Delsarte–Yudin bounds for 71 particles on the sphere S² with the exponential repulsion exp(−8r)

N = 71 classical particles lie on the unit sphere in ℝ³, and r is the chord between two. The energy E sums exp(−8r) over all 2485 pairs, and E₀ is its minimum.

Bounds are rounded outwards (lower ones down, upper ones up). Gaps come from the printed bounds, and shares of the gap are rounded so that they add up.

Write exp(−8r) as f(t), with t = x·y = 1 − r²/2. The zonal polynomials of S² are P₁ = t, P₂ = (3t² − 1)/2, P₃ = (5t³ − 3t)/2, P₄ = (35t⁴ − 30t² + 3)/8, P₅ = (63t⁵ − 70t³ + 15t)/8, P₆ = (231t⁶ − 315t⁴ + 105t² − 5)/16, P₇ = (429t⁷ − 693t⁵ + 315t³ − 35t)/16, … By the addition theorem, each structure factor S_k = 1 + (2/71) Σ_pairs P_k(t) is a sum of squares. For h = Σ c_k P_k,
E = 2520.5 c₀ − 35.5 h(1) + Σ_pairs (f − h) + 35.5 Σ_(k≥1) c_k S_k,
so E₀ ≥ 2520.5 c₀ − 35.5 h(1) if h ≤ f and c₁, c₂, … ≥ 0.

Where should h touch f? The uniform moments are ⟨t^j⟩ = 0, 1/3, 0, 1/5, 0, 1/7, 0, 1/9, 0, … If S₁ to S_m vanished, a particle's 70 partners would have Σ t^j = 71⟨t^j⟩ − 1 = −1, 68/3, −1, 66/5, −1, 64/7, −1, 62/9, −1, … up to j = m. Rule m, the Gauss or Radau quadrature for these sums, puts w partners at each root t of a polynomial. As f's derivatives are nonnegative, its Hermite interpolant there is an h ≤ f. Each has c_k ≥ 0, and proves E₀ ≥ 35.5 Σ w f. The last column is the rule's own 1 + Σ w P_(m+1)(t), which no real configuration can make negative. The table skips some m, and its entries are calculated from the unrounded t and w.
m | polynomial | t (w) | f(t) | lower bound | S_(m+1)
1 | 70t + 1 | −0.014 (70) | 1.126×10⁻⁵ | 0.02 | −34
2 | (t + 1)(207t − 65) | −1 (17.49), 0.314 (52.51) | 1.125×10⁻⁷, 8.520×10⁻⁵ | 0.15 | −37
3 | 201t² + 6t − 65 | −0.584 (34.96), 0.554 (35.04) | 6.553×10⁻⁷, 0.0005229 | 0.65 | −26
4 | (t + 1)(325t² − 118t − 65) | −1 (7.76), −0.301 (35.82), 0.664 (26.42) | 1.125×10⁻⁷, 2.485×10⁻⁶, 0.001421 | 1.33 | −27
7 | 1925t⁴ + 140t³ − 1590t² − 60t + 153 | −0.864 (12.11), −0.353 (22.71), 0.315 (22.74), 0.829 (12.44) | 1.959×10⁻⁷, 1.929×10⁻⁶, 8.552×10⁻⁵, 0.009326 | 4.18 | −17
10 | (t + 1)(9471t⁵ − 3045t⁴ − 8610t³ + 2030t² + 1435t − 145) | −1 (1.92), −0.808 (11.03), −0.408 (16.76), 0.094 (18.02), 0.563 (14.55), 0.881 (7.71) | 1.125×10⁻⁷, 2.469×10⁻⁷, 1.480×10⁻⁶, 2.100×10⁻⁵, 0.0005639, 0.02021 | 5.837 | −14
13 | degree 7 | −0.952 (4.3), −0.758 (9.31), −0.443 (12.76), −0.059 (14.11), 0.331 (13.18), 0.665 (10.28), 0.898 (6.05) | 1.363×10⁻⁷, 3.057×10⁻⁷, 1.255×10⁻⁶, 8.794×10⁻⁶, 9.558×10⁻⁵, 0.001436, 0.02673 | 6.3171 | −5.1
14 | degree 8 | −1 (0.97), −0.901 (5.79), …, 0.357 (12.37), 0.673 (9.84), 0.898 (5.95) | 1.125×10⁻⁷, 1.679×10⁻⁷, …, 0.0001147, 0.001555, 0.02716 | 6.3369 | 1.1
At m = 15, the rule has a root outside (−1, 1). Rule 14 has S₁₆ = 17, S₁₇ = −1.3, S₁₈ = −4.9, S₁₉ = 0.31, S₂₀ = −0.068.

For an explicit h of degree 7, round the nodes to −0.9, −0.9, −0.4, −0.4, 0.3, 0.3, 0.8, 0.8 (doubled where h is tangent). Calculated unrounded and shown to 5 decimals (or to one digit where that would give 0), f's divided differences are
order 0: 2×10⁻⁷, 2×10⁻⁷, 2×10⁻⁶, 2×10⁻⁶, 0.00008, 0.00008, 0.00635, 0.00635
order 1: 7×10⁻⁷, 3×10⁻⁶, 0.00001, 0.00011, 0.00052, 0.01254, 0.08029
order 2: 4×10⁻⁶, 0.00001, 0.00014, 0.00059, 0.02403, 0.13551
order 3: 0.00001, 0.00011, 0.00064, 0.01953, 0.22295
order 4: 0.00009, 0.00044, 0.01574, 0.16951
order 5: 0.0003, 0.009, 0.12814
order 6: 0.00512, 0.07008
order 7: 0.03821
h = 2×10⁻⁷ + (7×10⁻⁷)(t + 0.9) + (4×10⁻⁶)(t + 0.9)² + 0.00001(t + 0.9)²(t + 0.4) + 0.00009(t + 0.9)²(t + 0.4)² + 0.0003(t + 0.9)²(t + 0.4)²(t − 0.3) + 0.00512(t + 0.9)²(t + 0.4)²(t − 0.3)² + 0.03821(t + 0.9)²(t + 0.4)²(t − 0.3)²(t − 0.8)
= −0.00029 + 0.00034t + 0.00602t² − 0.00048t³ − 0.0337t⁴ − 0.01468t⁵ + 0.05097t⁶ + 0.03821t⁷
= 0.00226 + 0.0065 P₁ + 0.00903 P₂ + 0.00949 P₃ + 0.00819 P₄ + 0.00597 P₅ + 0.00353 P₆ + 0.00143 P₇.
Here f − h = (t + 0.9)²(t + 0.4)²(t − 0.3)²(t − 0.8)² f⁽⁸⁾(ξ)/40320 ≥ 0, h(1) = 0.0464 and E₀ ≥ 4.0.

Rule 14 violates S₁₇ ≥ 0. Linear programs go further, with h ≤ f proved in interval arithmetic.
degree | k > 14 held at S_k ≈ 0 | nearest shells t (w) with w ≥ 0.01, uncertified | lower bound | next S_k ≤ −0.002 (k ≤ 38) | seconds
17 | 17 | 0.357 (12.35), 0.673 (9.83), 0.898 (5.95) | 6.3372 | S₁₈ = −6.2 | 0.06
18 | 17, 18 | 0.364 (12.04), 0.675 (9.75), 0.899 (5.94) | 6.3394 | S₁₉ = −5.3 | 0.07
19 | 17, 18, 19 | 0.373 (11.45), 0.676 (9.64), 0.899 (5.92) | 6.3416 | S₂₀ = −7.5 | 0.05
20 | 17, 18, 19, 20 | 0.399 (9.34), 0.679 (9.42), 0.899 (5.9) | 6.3448 | S₂₁ = −7.3 | 0.06
38 | 17, 18, 19, 20, 21, 22, 23, 24, 25, 26, 29, 30, 33, 34, 35, 36, 37, 38 | 0.62 (5.35), 0.711 (5.24), 0.9 (5.78) | 6.3570 | – | 0.2

The best of 1000 numerical descents has, numerically, the point group C2, 36 kinds of site and the Delaunay coordinations 5 (×12), 6 (×59), with t from −1 to 0.915. Its verified energy gives 6.3570 ≤ E₀ ≤ 6.4041. Relative to the upper bound, the gap is 100% at degree 1, 98% at 2, 90% at 3, 79% at 4, 35% at 7, 8.9% at 10, 1.4% at 13, 1.0% at 14, 1.0% at 17, 1.0% at 18, 0.98% at 19, 0.93% at 20 and 0.74% at 38.

Of the remaining gap of 0.0471, Σ (f − h) supplies 44.3% (all shares are uncertified, and from unrounded values). Here the trial's pairs are assigned to the relaxed optimum's nearest shell in t, for the first 7 of 17:
r | partners, relaxed | partners, trial | share of gap
0.448 | 5.78 | 5.94 | 42.2%
0.760 | 5.24 | 5.27 | 1.5%
0.872 | 5.35 | 5.44 | 0.4%
1.122 | 8.98 | 9.01 | 0.2%
1.250 | 4.62 | 4.59 | under 0.1%
1.400 | 3.14 | 2.96 | under 0.1%
1.449 | 7.57 | 7.38 | under 0.1%
The S_k supply 55.7%, with 27.9% from those that the next table leaves out. Forbidding P_k at degree 38 adds the last column to the relative gap. A 0 means zero within the solvers' tolerance.
k | c_k | relaxed S_k | trial S_k | share of gap | loss
1 | 0.0137 | 0 | 6.9×10⁻⁷ | under 0.1% | 99%
2 | 0.0200 | 0 | 0.00014 | 0.2% | 98%
11 | 0.00289 | 0 | 0.025 | 5.5% | 6.7%
12 | 0.00149 | 0 | 0.023 | 2.6% | 3.3%
13 | 0.000621 | 0 | 0.064 | 3.0% | 1.4%
14 | 0.000168 | 0 | 0.55 | 7.0% | 0.14%
15 | 0 | 5.9 | 6.8 | 0% | 0
16 | 0 | 7.4 | 4.3 | 0% | 0
17 | 7.23×10⁻⁵ | 0 | 0.41 | 2.2% | 0.11%
18 | 0.000151 | 0 | 0.63 | 7.3% | 0.17%

No slack term can exceed the gap, so a ground state has every r ≥ 0.23 (by interval bounds on the last f − h; the trial's least is 0.413) and S₁ ≤ 0.0471/(35.5c₁) ≤ 0.097, or |Σx| ≤ 2.7.